Three-index conditions on a few orbitals: BeO⁺ at 1.8 Å, (7e, 8o)

The bond is stretched from 1.46 to 1.8 Å. H is the Coulomb Hamiltonian of 7 electrons in the 8 natural orbitals of a ²B₂ CASSCF/cc-pVDZ solution, with 2 inner orbitals (2 a₁) kept full. This finite model is defined by its integrals in double precision, and its lower bounds say nothing about the continuum.

Orbitals (C2v labels; main atomic weights; outer means beyond the valence shells):
1 (a₁): O 2sσ
2 (b₁): O 2pπ
3 (a₁): σ; O 2p 78%, Be 2s 18%
4 (b₂): O 2pπ
5 (a₁): σ*; Be 2s 45%, O 2p 18%, non-valence 23%
6 (b₁), 7 (b₂): partly outer O pπ
8 (a₁): outer O sσ

The determinant Φ with occupations |22210000⟩ and unpaired spins up lies at −89.0730 hartree. E is H's lowest doublet eigenvalue, in millihartree (mEh) from there, and −E will be called the correlation energy. On which orbitals must T1 and T2′ be imposed to mend the DQG lower bound?

Energy bounds are rounded outwards (lower ones down, upper ones up). The gaps and percentages that follow come from the printed numbers.

⟨H⟩ is linear in the one- and two-electron density matrices (the moments), so its minimum under conditions that every state obeys is a lower bound, here certified in interval arithmetic. The minimizing moments are called the optimum. With annihilators a, occupations n = a†a and their total N, ⟨B†B⟩ ≥ 0 for any linear combination B of monomials aa (D), a†a† (Q) or a†a (G). For aaa (T1) or a†aa (T2), the three-electron terms cancel in ⟨B†B + BB†⟩ ≥ 0. T2′ is ⟨B†B + CC†⟩ ≥ 0, where C is of type a†aa and B adds single annihilators to it. With S_z = S = 1/2, the sum rules are ⟨X(N↑ − 4)⟩ = ⟨X(N↓ − 3)⟩ = ⟨XS₊⟩ = 0 for X = 1 or a†a.

Full CI (588 ²B₂ functions) gives a state Ψ with the leading weights |22210000⟩ 0.946, |22012000⟩ 0.014, |21111100⟩ 0.012, |20210200⟩ 0.0053, |22101010⟩ 0.0042, |21200110⟩ 0.0036 and occupations 1.987, 1.967, 1.949, 0.991, 0.052, 0.033, 0.012, 0.010. Another doublet lies only about 4.7 mEh higher, so an optimum may resemble a mixture of states more than Ψ. Ψ proves E ≤ −120.706 and is numerically exact, so a lower bound's gap to that is its own slack. DQG gives E ≥ −137.79 in 1.3 s, a gap of 17.084 mEh, or 14% of the correlation energy.

Restricted to k orbitals, T1 and T2′ are matrices with one row for each operator, or C(2k,3) + 2k C(2k,2) + 2k rows. The DQG optimum, with (uncertified) occupations 1.980, 1.597, 1.937, 1.360, 0.059, 0.030, 0.022, 0.014, violates them by over 10⁻⁵ on 6 of the 28 pairs, 39 of the 56 triples and 66 of the 70 quadruples of orbitals. An eigenvalue is the least value of a condition's mean square over B with coefficients of norm 1. Each line below adds the conditions on one of the most violated sets to DQG, or on all sets of a size at once, as separate matrices.
orbitals | rows | lowest eigenvalue | E ≥ | DQG gap closed
{1,5} | 32 | −0.0021 | −137.74 | 0.3%
{1,3} | 32 | −0.0021 | −137.74 | 0.3%
{2,4,6} | 116 | −0.0032 | −137.75 | 0.2%
{1,3,5} | 116 | −0.0026 | −137.61 | 1.1%
{1,5,8} | 116 | −0.0026 | −137.65 | 0.8%
{2,4,6,7} | 288 | −0.0052 | −137.00 | 4.6%
{1,3,5,8} | 288 | −0.0050 | −135.74 | 12%
{1,2,6,8} | 288 | −0.0048 | −136.35 | 8.4%
{1,4,7,8} | 288 | −0.0047 | −136.20 | 9.3%
all pairs | 896 | – | −137.71 | 0.5%
all triples | 6496 | – | −137.23 | 3.3%

Now grow the best of those quadruples, 1 [O 2sσ], 3 [σ], 5 [σ*] and 8 [outer O sσ], by adding each time the orbital that exposes the lowest eigenvalue. The DQG optimum violates T1 on the set. For B = a₈↑a₅↑a₁↓ (braces are anticommutators), {B†, B} = n₁↓n₅↑n₈↑ + (1−n₁↓)(1−n₅↑)(1−n₈↑) = 1 − n₁↓ − n₅↑ − n₈↑ + n₁↓n₅↑ + n₁↓n₈↑ + n₅↑n₈↑ has the mean 0.0042 in Ψ, but −0.0008 in that optimum.
The DQG optimum violates T2′ on the set. For B = a†₁↓a₃↑a₁↑, {B†, B} = n₁↑(1−n₁↓)n₃↑ + (1−n₁↑)n₁↓(1−n₃↑) = n₁↓ − n₁↑n₁↓ + n₁↑n₃↑ − n₁↓n₃↑ has the mean 0.004 in Ψ, but −0.002 in that optimum. With 288 rows on {1,3,5,8} (1.4 s), E ≥ −135.74: 12% of the DQG gap is closed.

Adding orbital 2, 4, 6 or 7 would expose an eigenvalue of −0.0020, −0.0018, −0.0017 or −0.0011, so 2 [O 2pπ] is next. The previous optimum violates T2′ on the enlarged set. Take B₁ = a†₂↓a₃↓a₃↑, B₂ = a†₂↓a₅↑a₁↓, B₃ = a†₂↓a₅↑a₃↓ and B₄ = a†₂↑a₅↑a₃↑.
rounded mean of | Ψ | optimum
{B₁†, B₁} = (1−n₂↓)n₃↑n₃↓ + n₂↓(1−n₃↑)(1−n₃↓) = n₂↓ − n₂↓n₃↑ − n₂↓n₃↓ + n₃↑n₃↓ | 0.0251 | 0.3545
{B₂†, B₂} = n₁↓(1−n₂↓)n₅↑ + (1−n₁↓)n₂↓(1−n₅↑) | 0.0102 | 0.0141
{B₃†, B₃} = (1−n₂↓)n₃↓n₅↑ + n₂↓(1−n₃↓)(1−n₅↑) | 0.0129 | 0.0111
{B₄†, B₄} = (1−n₂↑)n₃↑n₅↑ + n₂↑(1−n₃↑)(1−n₅↑) | 0.0022 | 0.0016
{B₁†, B₂} = [(1−n₂↓) + n₂↓]a†₃↑a†₃↓a₅↑a₁↓ = a†₃↑a†₃↓a₅↑a₁↓ | 0.0006 | 0.0013
{B₁†, B₃} = −[(1−n₂↓)n₃↓ − n₂↓(1−n₃↓)]a†₃↑a₅↑ = (n₂↓ − n₃↓)a†₃↑a₅↑ | 0.0012 | −0.0027
{B₁†, B₄} = −[n₃↑ + (1−n₃↑)]a†₂↑a†₃↓a₅↑a₂↓ = −a†₂↑a†₃↓a₅↑a₂↓ | −0.0004 | −0.0213
{B₂†, B₃} = [(1−n₂↓)n₅↑ − n₂↓(1−n₅↑)]a†₁↓a₃↓ = −(n₂↓ − n₅↑)a†₁↓a₃↓ | −0.0005 | −0.0018
{B₂†, B₄} = [n₅↑ + (1−n₅↑)]a†₁↓a†₂↑a₃↑a₂↓ = a†₁↓a†₂↑a₃↑a₂↓ | 0.0004 | 0.0022
{B₃†, B₄} = −[n₅↑ + (1−n₅↑)]a†₂↑a†₃↓a₃↑a₂↓ = −a†₂↑a†₃↓a₃↑a₂↓ | 0.0026 | 0.0020
For B = B₁ − 2B₂ − 2B₃ + 13B₄, the last column gives ⟨B†B + BB†⟩ = 0.3545 + 4×0.0141 + 4×0.0111 + 169×0.0016 − 4×0.0013 + 4×0.0027 − 26×0.0213 − 8×0.0018 − 52×0.0022 − 52×0.0020 = −0.0553, against 0.3117 in Ψ. With 580 rows on {1,2,3,5,8} (1.8 s), E ≥ −135.44: 14% of the DQG gap is closed.

Adding orbital 4, 6 or 7 would expose an eigenvalue of −0.0035, −0.0050 or −0.0013, so 6 [partly outer O pπ] is next. The previous optimum violates T1 on the enlarged set. For B = a₆↑a₂↓a₂↑, {B†, B} = n₂↑n₂↓n₆↑ + (1−n₂↑)(1−n₂↓)(1−n₆↑) = 1 − n₂↑ − n₂↓ − n₆↑ + n₂↑n₂↓ + n₂↑n₆↑ + n₂↓n₆↑ has the mean 0.0010 in Ψ, but −0.0007 in that optimum.
The previous optimum violates T2′ on the enlarged set. Take B₁ = a†₈↓a₂↑a₁↑, B₂ = a†₁↓a₈↑a₂↑ and B₃ = a†₁↓a₆↑a₁↑.
rounded mean of | Ψ | optimum
{B₁†, B₁} = n₁↑n₂↑(1−n₈↓) + (1−n₁↑)(1−n₂↑)n₈↓ = n₈↓ + n₁↑n₂↑ − n₁↑n₈↓ − n₂↑n₈↓ | 0.9767 | 0.9750
{B₂†, B₂} = (1−n₁↓)n₂↑n₈↑ + n₁↓(1−n₂↑)(1−n₈↑) | 0.0151 | 0.0155
{B₃†, B₃} = n₁↑(1−n₁↓)n₆↑ + (1−n₁↑)n₁↓(1−n₆↑) | 0.0039 | 0.0034
{B₁†, B₂} = [n₂↑ + (1−n₂↑)]a†₁↑a†₁↓a₈↓a₈↑ = a†₁↑a†₁↓a₈↓a₈↑ | −0.0249 | −0.0231
{B₁†, B₃} = [n₁↑ + (1−n₁↑)]a†₁↓a†₂↑a₈↓a₆↑ = a†₁↓a†₂↑a₈↓a₆↑ | −0.0317 | −0.0378
{B₂†, B₃} = [(1−n₁↓) + n₁↓]a†₂↑a†₈↑a₆↑a₁↑ = a†₂↑a†₈↑a₆↑a₁↑ | 0.0064 | 0.0073
For B = B₁ − 9B₂ + 22B₃, the last column gives ⟨B†B + BB†⟩ = 0.9750 + 81×0.0155 + 484×0.0034 + 18×0.0231 − 44×0.0378 − 396×0.0073 = −0.2621, against 0.6064 in Ψ. With 1,024 rows on {1,2,3,5,6,8} (3.7 s), E ≥ −131.91: 34% of the DQG gap is closed.

Adding orbital 4 or 7 would expose an eigenvalue of −0.0029 or −0.0016, so 4 [O 2pπ] is next. The previous optimum violates T1 on the enlarged set. Take B₁ = a₈↓a₈↑a₄↑ and B₂ = a₈↑a₄↓a₁↑.
rounded mean of | Ψ | optimum
{B₁†, B₁} = n₄↑n₈↑n₈↓ + (1−n₄↑)(1−n₈↑)(1−n₈↓) = 1 − n₄↑ − n₈↑ − n₈↓ + n₄↑n₈↑ + n₄↑n₈↓ + n₈↑n₈↓ | 0.0118 | 0.0123
{B₂†, B₂} = n₁↑n₄↓n₈↑ + (1−n₁↑)(1−n₄↓)(1−n₈↑) | 0.0017 | 0.0000
{B₁†, B₂} = −[n₈↑ + (1−n₈↑)]a†₄↑a†₈↓a₄↓a₁↑ = −a†₄↑a†₈↓a₄↓a₁↑ | −0.0015 | −0.0023
In the last column B₂ has a mean square of about zero, which by Cauchy–Schwarz leaves no room for such a cross term. For B = B₁ + 4B₂, ⟨B†B + BB†⟩ = 0.0123 + 16×0.0000 − 8×0.0023 = −0.0061, against 0.0270 in Ψ.
The previous optimum violates T2′ on the enlarged set. Take B₁ = a†₄↓a₃↓a₃↑, B₂ = a†₅↓a₄↓a₃↑ and B₃ = a†₄↑a₅↑a₃↑, with {B₁†, B₂} = 0.
rounded mean of | Ψ | optimum
{B₁†, B₁} = n₃↑n₃↓(1−n₄↓) + (1−n₃↑)(1−n₃↓)n₄↓ = n₄↓ + n₃↑n₃↓ − n₃↑n₄↓ − n₃↓n₄↓ | 0.9613 | 0.6590
{B₂†, B₂} = n₃↑n₄↓(1−n₅↓) + (1−n₃↑)(1−n₄↓)n₅↓ | 0.0188 | 0.3198
{B₃†, B₃} = n₃↑(1−n₄↑)n₅↑ + (1−n₃↑)n₄↑(1−n₅↑) | 0.0032 | 0.0019
{B₁†, B₃} = [n₃↑ + (1−n₃↑)]a†₃↓a†₄↑a₅↑a₄↓ = a†₃↓a†₄↑a₅↑a₄↓ | −0.0391 | −0.0354
{B₂†, B₃} = [n₃↑ + (1−n₃↑)]a†₄↑a†₄↓a₅↓a₅↑ = a†₄↑a†₄↓a₅↓a₅↑ | −0.0001 | −0.0136
For B = B₁ + B₂ + 16B₃, the last column gives ⟨B†B + BB†⟩ = 0.6590 + 0.3198 + 256×0.0019 − 32×0.0354 − 32×0.0136 = −0.1028, against 0.5449 in Ψ. With 1,652 rows on {1,2,3,4,5,6,8} (5.2 s), E ≥ −130.16: 45% of the DQG gap is closed.

Orbital 7 [partly outer O pπ] comes last. With 2,496 rows on {1,2,3,4,5,6,7,8} (14 s), E ≥ −121.263: 97% of the DQG gap is closed, and 0.557 mEh (0.46% of the correlation energy) is left.